Rydberg blockade on a king's graph with vacancies (18 atoms), at detuning Δ = 0

18 atoms sit on a square grid of spacing 1 (dots are empty):
  .  1  2  3  4
  .  5  6  7  8
  9 10 11 12 13
 14 15 16 17 18
A radius of 1.6 blockades 48 pairs. No such pair may be doubly excited. In units of half the Rabi frequency, H = −Σ σˣᵢ − Δk on the allowed configurations, where k counts excited atoms and Δ = 0. Bound the lowest energy E₀.

Bounds, including those on Hψ/ψ, ⟨k⟩ and the cliques' levels, are rounded outwards (lower ones down, upper ones up). Widths come from the printed bounds.

Keeping the blockade only inside the cliques {1,2,5,6}, {3,4,7,8}, {9,14}, {10,11,15,16}, {12,13,17,18} enlarges the space, which can only lower the energy. Each clique is then a superatom whose drive grows as √size, with lowest level −√4 = −2 and −√2 > −1.415, so E₀ ≥ −4×2 − 1.415 = −9.415.

Off-diagonal elements are ≤ 0, so E₀ ≥ min Hψ/ψ for any ψ > 0 (Barta). The N(k) configurations with k excitations leave at most F(k) atoms free to be excited. Take ψ = 0.54ᵏ. Then Hψ/ψ (last column) is lowest for an excited set that leaves the most free:
k | N | such a set | its free atoms | F | −k/0.54 − 0.54F ≥
0 | 1 | {} | {1…18} | 18 | −9.72
1 | 18 | {1} | {3,4,7…18} | 14 | −9.42
2 | 105 | {1,3} | {9…18} | 10 | −9.11
3 | 243 | {14,16,18} | {1…8} | 8 | −9.88
4 | 211 | {1,9,16,18} | {3,4,7,8} | 4 | −9.57
5 | 46 | {1,3,9,11,13} | {} | 0 | −9.26
So this ψ gives E₀ ≥ −9.88. From above, ψ = 0.5ᵏ weights the rows by N×0.25ᵏ ≈ 1, 4.50, 6.56, 3.80, 0.824, 0.0449. The unrounded weights give ⟨k⟩ ≥ 1.945, so E₀ ≤ −(2/0.5)⟨k⟩ ≤ −7.78.

Now let ψ be any function of k. Barta gives E₀ ≥ −9.5 if every ratio r(k) = ψ(k+1)/ψ(k) has F(k)r(k) ≤ 9.5 − k/r(k−1). Rounding each down:
  r(0) = 9.5/18 → 0.527
  r(1) = (9.5 − 1/0.527)/14 → 0.543
  r(2) = (9.5 − 2/0.543)/10 → 0.581
  r(3) = (9.5 − 3/0.581)/8 → 0.542
  r(4) = (9.5 − 4/0.542)/4 → 0.529
and finally 9.5 − 5/0.529 ≈ 0.048 ≥ 0. This is a tridiagonal eigenproblem with squared off-diagonals (k+1)F(k) = 18, 28, 30, 32, 20. Rayleigh's upper bound replaces F(k) by its mean (k+1)N(k+1)/N(k), giving 18, 2²×105/18 ≈ 23.3, 3²×243/105 ≈ 20.8, 4²×211/243 ≈ 13.9, 5²×46/211 ≈ 5.45.

Barta's and Rayleigh's bounds, each optimized separately, with parameters counted after symmetry and widths relative to the 8.0134 that driving provably gains:
  ψ(k), from the two tridiagonal eigenvalues (5 parameters): [−9.4948, −7.8045], 21%
  a factor per excited atom (18 parameters): [−9.0991, −7.9843], 14%
  × a function of k (22 parameters, 0.1 s): [−8.6551, −7.9911], 8.3%
  × a factor per free atom (36 parameters, 0.2 s): [−8.1554, −8.0120], 1.8%
  × pair factors at distance 2 in the blockade graph (85 parameters, 0.7 s): [−8.0931, −8.0127], 1.0%
  eigenvector (all 624 configurations): [−8.0135, −8.0134]

Eigenvectors also give E₀ ≥ −7.5149 at Δ = −0.25 and −8.5606 at 0.25. By concavity in Δ, the ground state's ⟨k⟩ lies between 4(8.0134 − 7.5149) = 1.994 and 4(8.5606 − 8.0134) = 2.1888.